The third electron miniband of a CdZnSe/ZnSe superlattice with four layers in 14.2 nm

At zero in-plane momentum, an electron's envelope u(z) has H = −(d/dz) p (d/dz) + V, with p = (38.1/m) meV nm² for a relative mass m. These model layers repeat without end:

layer | material | d (nm) | V (meV) | m
1 | ZnSe | 2 | 250 | 0.16
2 | Cd0.3Zn0.7Se | 6 | 0 | 0.14
3 | ZnSe | 1.2 | 250 | 0.16
4 | Cd0.3Zn0.7Se | 5 | 0 | 0.14

Enclose miniband 3 for all Bloch vectors, in meV.

All bounds are rounded outwards (lower ones down, upper ones up). Widths, gaps and percentages come from the printed bounds.

A free (Neumann) cut lets u jump, so it can only lower the levels. A hard (Dirichlet) one forces u = 0, and can only raise them. Neither leaves any dependence on the Bloch vector. Cutting all four interfaces leaves boxes with levels V + p(jπ/d)², from j = 0 if free and j = 1 if hard. Here p ≈ 238.1, 272.14, 238.1, 272.14 and pπ²/d² ≈ 587.5, 74.61, 1632, 107.4. Rounded outwards, the free levels start 0, 0, 74, 107 and the hard ones 75, 108, 299, 430.

Cutting through the middles of layers 1 and 3 leaves two wells.

between layers | lowest free levels ≥ | lowest hard levels ≤
1 and 3 | 30.2, 123.6, 281.0 | 48.2, 192.5, 432.3
3 and 1 | 37.9, 155.7 | 64.2, 256.4

Sorted, these put miniband 3 in [123.6, 192.5] and miniband 4 above 155.7, which doesn't separate them.

Each level is certified by a count. A layer's solution with end values u and w gives ⟨H − E⟩ = a(u² + w²) − 2buw, where q = √(|E − V|/p), a = pq cot qd and b = pq/sin qd (hyperbolic if E < V). Adding these forms gives an exact Schur complement, a cyclic matrix in which neighbouring interfaces couple by −b (the last by +b if u is antiperiodic). So the levels below E number Σ ⌊qd/π⌋, over layers with E > V, plus that matrix's negative pivots (Wittrick–Williams).

By Floquet theory the bottom of miniband 3 is the third periodic level. At E = 135, with p and q unrounded in the later columns:

layer | E − V | q | qd | a | b
1 | −115 | 0.6949 | 1.390 | 187.38 | 87.90
2 | 135 | 0.7043 | 4.226 | 101.37 | −216.83
3 | −115 | 0.6949 | 0.834 | 242.44 | 177.18
4 | 135 | 0.7043 | 3.522 | 479.90 | −516.76

From the interface before layer 1, the diagonal is 667.28, 288.75, 343.81, 722.34 and the corner entry 516.76. These rounded entries have pivots 667, 277, 174, 0.58, of the same signs as the exact ones, so the count is 2 + 0 = 2 and the bottom is above 135.

The top of miniband 3 is the third antiperiodic level. At E = 155.2:

layer | E − V | q | qd | a | b
1 | −94.8 | 0.6310 | 1.262 | 176.43 | 92.49
2 | 155.2 | 0.7552 | 4.531 | 37.68 | −208.94
3 | −94.8 | 0.6310 | 0.757 | 234.98 | 180.67
4 | 155.2 | 0.7552 | 3.776 | 279.35 | −346.80

From the interface before layer 1, the diagonal is 455.78, 214.11, 272.66, 514.33 and the corner entry −346.80. These rounded entries have pivots 456, 195, 49.2, −0.80, of the same signs as the exact ones, so the count is 2 + 1 = 3 and the top is below 155.2.

Bisecting on the same count gives the levels for each choice of cut:

cut at | bottom ≥ | top ≤ | excess over the last row's width | time
every interface | 74 | 299 | 1017% | –
every barrier | 123.6 | 192.5 | 242% | 0.3 s
middle of layer 1 only | 133.7 | 158.2 | 22% | 68 ms on average
middle of layer 2 only | 57.7 | 156.1 | 389% | –
middle of layer 3 only | 130.7 | 171.3 | 102% | –
middle of layer 4 only | 57 | 190 | 560% | –
no cut | 135.04 | 155.18 | – | 52 ms

The free cut in layer 3 loses about 4.3 at the bottom. Adding γu² just after it and subtracting γu² just before it changes nothing in the uncut crystal, but makes the bound 133.80 at γ = −29, 135.04 at γ = −59 and 126.98 at γ = −120 meV nm. These γ are chosen from the uncut crystal's edge state, as about half, once and twice its p(du/dz)/u ≈ −58.6 there.

With no cut, the bottom is also at most 135.05 and the top at least 155.17, so the width lies in [20.12, 20.14]. Miniband 2 ends in [57.08, 57.09], so the gap below lies in [77.95, 77.97]. Miniband 4 starts in [191.63, 191.64], so the gap above lies in [36.45, 36.47].